Casimir bounds for spins 1/2 on a polyhedron of 4 triangles and 8 pentagons

All 16 sites have spin s = 1/2. H = Σ J Sᵢ·Sⱼ over 26 bonds:
J = 1 on the path 1–2–…–16, 1–5, 1–6, 2–8, 3–8, 4–10, 6–11, 7–15, 9–13, 9–14, 11–16, 12–16
Bound E₀, the lowest of its 65,536 energies, by splitting H into solvable pieces.

Bounds are rounded outwards (lower ones down, upper ones up). Gaps, the slack and its shares come from the printed numbers.

If H is a sum of pieces, E₀ is at least the sum of their lowest eigenvalues. S(A) sums the spins on the sites A, so S(A)² = Σ s(s+1) + 2Σ Sᵢ·Sⱼ. Two such spins of sizes a and b, coupled to c (written a ⊗ b → c), have S(A)·S(B) = [c(c+1) − a(a+1) − b(b+1)]/2. Images are under the 4 symmetries generated by (1 2)(3 5)(6 8)(9 11)(12 13)(14 16) and (1 12)(2 13)(3 14)(4 15)(5 16)(6 11)(7 10)(8 9).

Minimizing each bond, E₀ ≥ −26×(1/2)×(1/2 + 1) = −19.5. That would need S₆·S(1,5,7,11) = −4×0.75 = −3, below its minimum −1.5.

A star is a site with some of its neighbours. A linear program shares the couplings among stars:
  0.5 S₆·S(1,5,7,11) ≥ −0.5×(1/2)×(2 + 1) = −0.75; likewise S₈·S(2,3,7,9), S₉·S(8,10,13,14) and S₁₁·S(6,10,12,16)
  0.5 S₁·S(2,5,6) ≥ −0.5×(1/2)×(3/2 + 1) = −0.625; likewise S₂·S(1,3,8), S₁₂·S(11,13,16) and S₁₃·S(9,12,14)
  0.5 S₃·S(2,4,8) ≥ −0.5×(1/2)×(3/2 + 1) = −0.625; likewise S₅·S(1,4,6), S₁₄·S(9,13,15) and S₁₆·S(11,12,15)
  0.5 S₄·S(3,5,10) ≥ −0.5×(1/2)×(3/2 + 1) = −0.625; likewise S₁₅·S(7,14,16)
  0.5 S₇·S(6,8,15) ≥ −0.5×(1/2)×(3/2 + 1) = −0.625; likewise S₁₀·S(4,9,11)
Pairs in several pieces get their full J: 2×0.5 = 1 on 1–2, 1–5, 1–6, 3–4, 3–8, 4–10, 6–7, 6–11 (and pairs equivalent by symmetry). So E₀ ≥ −4×0.75 − 4×0.625 − 4×0.625 − 2×0.625 − 2×0.625 = −10.5. No weights do better: ⟨Sᵢ·Sⱼ⟩ = −0.25 on 1–2, 1–6, 3–4, 3–8, 6–7; −0.75 on 1–5, 4–10, 6–11 (and images) obeys all such inequalities at this energy. But it makes S(1,5,6)² = 2.25 + 2×(−0.75 − 2×0.25) = −0.25, below its minimum 0.75.

Adding triangles:
  0.5 S₆·S(1,5,7,11) ≥ −0.5×(1/2)×(2 + 1) = −0.75; likewise S₈·S(2,3,7,9), S₉·S(8,10,13,14) and S₁₁·S(6,10,12,16)
  S₄·S(3,5,10) ≥ −(1/2)×(3/2 + 1) = −1.25; likewise S₁₅·S(7,14,16)
  0.5 S₁·S(2,5) ≥ −0.5×(1/2)×(1 + 1) = −0.5; likewise S₂·S(1,3), S₁₂·S(13,16) and S₁₃·S(12,14)
  0.25 S(1,5,6)² ≥ 0.25×(1/2)×(3/2) = 0.1875; likewise S(2,3,8)², S(9,13,14)² and S(11,12,16)²
  0.5 S₇·S(6,8) ≥ −0.5×(1/2)×(1 + 1) = −0.5; likewise S₁₀·S(9,11)
Pairs in several pieces get their full J: 2×0.5 = 1 on 1–2, 1–5, 1–6, 3–8, 6–7, 6–11 (and pairs equivalent by symmetry). Subtract the squares' s(s+1) terms, 3×0.75 = 2.25. So E₀ ≥ −4×0.75 − 2×1.25 − 4×0.5 + 4×0.1875 − 2×0.5 − 2.25 = −10.

Any state's mean energy bounds E₀ from above. A collinear state with 2, 3, 5, 7, 9, 11, 12, 14 down frustrates 1–6, 2–3, 4–10, 9–14, 11–12, 15–16 and gives −20×0.25 + 6×0.25 = −3.5. In a coupled state Sᵢ acts as gᵢS(A) (projection theorem), with g = 1 at first. Joining A to B adds the energy K times the product S(A)·S(B), where K = Σ J gᵢgⱼ over the bonds between them:
  Align S(4,8) to 1: g = 1/2.
  Align S(5,7) to 1: g = 1/2.
  Align S(9,11) to 1: g = 1/2.
  Align S(14,16) to 1: g = 1/2.
  S(9,11) with S₁₀, 1 ⊗ 1/2 → 1/2: product (0.75 − 2 − 0.75)/2 = −1, K = 2×1×(1/2) = 1, energy −1; g scales by (2 − 1)/0.75 = 4/3 and −1/3.
  S(9,10,11) with S₁₅, 1/2 ⊗ 1/2 → 1: product (2 − 0.75 − 0.75)/2 = 0.25, K = 0, energy 0; g scales by 1/2 and 1/2.
  S₁ with S₂, 1/2 ⊗ 1/2 → 0: product (0 − 0.75 − 0.75)/2 = −0.75, K = 1, energy −0.75.
  S₁₂ with S₁₃, 1/2 ⊗ 1/2 → 0: product (0 − 0.75 − 0.75)/2 = −0.75, K = 1, energy −0.75.
  S(5,7) with S₆, 1 ⊗ 1/2 → 1/2: product (0.75 − 2 − 0.75)/2 = −1, K = 2×1×(1/2) = 1, energy −1; g scales by (2 − 1)/0.75 = 4/3 and −1/3.
  S₃ with S(5,6,7), 1/2 ⊗ 1/2 → 1: product (2 − 0.75 − 0.75)/2 = 0.25, K = 0, energy 0; g scales by 1/2 and 1/2.
  S(9,10,11,15) with S(14,16), 1 ⊗ 1 → 0: product (0 − 2 − 2)/2 = −2, K = 2×1×(1/3)×(1/2) + 2×1×(1/2)×(1/2) = 5/6, energy −5/3.
  S(3,5,6,7) with S(4,8), 1 ⊗ 1 → 0: product (0 − 2 − 2)/2 = −2, K = 2×1×(1/2)×(1/2) + 2×1×(1/3)×(1/2) = 5/6, energy −5/3.
So E₀ ≤ −2×1 − 2×0.75 − 2×5/3 = −41/6, with S = 0.

method | certified E₀ | relative gap to −7.6449
26 bonds | ≥ −19.5000 | 155%
+ 92 stars | ≥ −10.5000 | 37%
+ 4 triangles | ≥ −10.0000 | 31%
+ mixtures of S(A)², S(B)², S(A)·S(B) on pairs, ≤ 6 connected sites, stars or bicliques (0.2 s) | ≥ −8.9862 | 18%
SDP, ⟨O†O⟩ ≥ 0 for O linear in the spins (37 moments, <0.1 s) | ≥ −12.7839 | 67%
SDP, O quadratic (1465 moments, 2 s) | ≥ −7.9304 | 3.7%
collinear | ≤ −3.5000 | 54%
coupled | ≤ −6.8333 | 11%
matrix-product state (70 multiplets kept, S = 0, 0.7 s) | ≤ −7.6449 | 0

Uncertified ⟨Sᵢ·Sⱼ⟩, averaged over images, in the matrix-product state (coupled state in brackets): −0.669 (−0.750) on 1–2, −0.093 (0.000) on 1–5, −0.095 (0.000) on 1–6, −0.447 (−0.458) on 3–4, −0.384 (−0.417) on 3–8, −0.108 (0.000) on 4–10, −0.442 (−0.458) on 6–7, −0.124 (0.000) on 6–11. The last split's slack, −7.6449 + 10 = 2.3551, divides among its pieces by how far their means in that state (from unrounded correlations) exceed their minima:
piece | mean | minimum | share with images
0.5 S₆·S(1,5,7,11) | −0.522 | −0.75 | 39%
S₄·S(3,5,10) | −1.00 | −1.25 | 21%
0.5 S₁·S(2,5) | −0.38 | −0.5 | 20%
0.25 S(1,5,6)² | 0.277 | 0.1875 | 15%
0.5 S₇·S(6,8) | −0.442 | −0.5 | 5%